The head of the 1 ← 0 band of ²⁷Al⁷⁹Br

For the ¹Σ⁺ state of ²⁷Al⁷⁹Br, let ρ = r/(2.321 Å) > 0 be the scaled bond length and z = 1 − 1/ρ. At rotational quantum number J, in cm⁻¹,

H_J = 0.1556(−d²/dρ² + J(J + 1)/ρ²) + V, V = 229400z² − 243000z³ − 104000z⁴ − 545000z⁵ + 8300000z⁶.

The constant B = 0.1556 belongs to the reduced mass 20.107 u. V was fitted to CCSD(T)/def2-TZVPP energies from 2.09 to 2.71 Å (rms error 1 cm⁻¹ about its unrounded minimum) and made to keep a single well outside that range; the rounded numbers define H_J.

Its eigenvalues are E(v, J), v = 0, 1, …. The R branch has lines R(J) = E(1, J + 1) − E(0, J). Find a J at which they stop rising and turn back, and prove it. All claims are about this model, not about experiment.

Bounds, including derived ones, are rounded outwards (lower ones down, upper ones up). Widths come from the rounded bounds, not all of which are printed.

An uncertified grid solution has rotational constants B₀ = 0.1552029 and B₁ = 0.1544074. With m = J + 1 the lines are then near 375.11 + 0.3096103m − 0.0007955m², highest at J ≈ 193.6. The centrifugal term −4Dm³, with D = 0.1556²/229400 = 1.06×10⁻⁷, moves this to 170.2, and the grid's own lines peak at J = 169. A proof needs opposite signs for

R(169) − R(168) = E(1, 170) − E(1, 169) − E(0, 169) + E(0, 168),
R(170) − R(169) = E(1, 171) − E(1, 170) − E(0, 170) + E(0, 169).

Upper bounds alone decide neither. Sharp lower bounds up to v = 1 need a rough one on v = 2. Sturm's theorem gives V ≥ 178800(z + 0.0036)² − 12 on z < 1. This Kratzer potential has the exact levels 178800·1.0036²·(1 − g/n²) − 12, with g = 178800/0.1556 = 1149100.26 and n = v + ½ + √(g + (J + ½)²). Hence E(2, 168) ≥ 5137.4 (n = 1087.623268), E(2, 169) ≥ 5187.5 (n = 1087.779000), E(2, 170) ≥ 5237.8 (n = 1087.935630) and E(2, 171) ≥ 5288.4 (n = 1088.093159).

At J = 170, the 2 functions ρ^(1183.2 + k) exp(−1156ρ), k = 0, 1, have Ritz values θ = 4610.997, 4962.973, rounded up. The residuals (H − θᵢ)φᵢ of the Ritz vectors have the Gram matrix

G ≈ [25.63, −7.371; −7.371, 99.20].

The distances to 5237.8 are d = 626.8, 274.8. Lehmann's lower bounds are the eigenvalues of the matrix form of Temple's formula,

θᵢδᵢⱼ − Gᵢⱼ/√(dᵢdⱼ) ≈ [4610.956, 0.018; 0.018, 4962.611],

namely E(0, 170) ≥ 4610.955 and E(1, 170) ≥ 4962.611.

The table's first two rows take their upper bounds from ρ^1183.2 to ρ^1184.2, times exp(−1156ρ), and each later row adds one power at either end. Widths of enclosures are relative to 2B = 0.3112, the spacing of lines near the band's origin. Bounds that are not printed are kept to 7 decimals. Lehmann's times leave out optimizing the Kratzer potential and the exponents.

lower bounds | width of E(0, 170) | width of E(1, 170) | R(169) − R(168) | R(170) − R(169) | time
Kratzer | 5700% | 15100% | [−65, 65] | [−65, 65] | 300 ms
Lehmann, 2 functions | 13% | 116% | [−0.43, 0.42] | [−0.42, 0.44] | 20 ms
Lehmann, 4 functions | 0.092% | 114% | [−0.36, 0.36] | [−0.36, 0.36] | 30 ms
Lehmann, 6 functions | 0.0045% | 0.069% | [0.00114, 0.00162] | [−0.00091, −0.00045] | 30 ms
Lehmann, 8 functions | 3.2×10⁻⁵% | 0.00084% | [0.0013778, 0.0013825] | [−0.0006852, −0.0006788] | 40 ms
Lehmann, 10 functions | 3.2×10⁻⁵% | 6.4×10⁻⁵% | [0.0013802, 0.0013807] | [−0.0006819, −0.0006814] | 40 ms

Both signs are first decided with 6 functions. The last row gives

J | E(0, J) | E(1, J + 1) | R(J)
168 | [4509.8695969, 4509.8695970] | [4912.4624109, 4912.4624110] | [402.5928139, 402.5928141]
169 | [4560.2841376, 4560.2841377] | [4962.8783320, 4962.8783322] | [402.5941943, 402.5941946]
170 | [4610.9725047, 4610.9725048] | [5013.5660175, 5013.5660176] | [402.5935127, 402.5935129]

So the R branch of ²⁷Al⁷⁹Br turns back at J = 169, about 27.5 cm⁻¹ above the band's origin. The rigid estimate 193.6 is 25 lines too late, and the corrected one, 170.2, is 1 line too late.

Gaps and ratios use the printed bounds unless stated. Intermediate decimals and uncertified values are each rounded from full precision, but the formula for the lines and both estimates of J use the printed constants.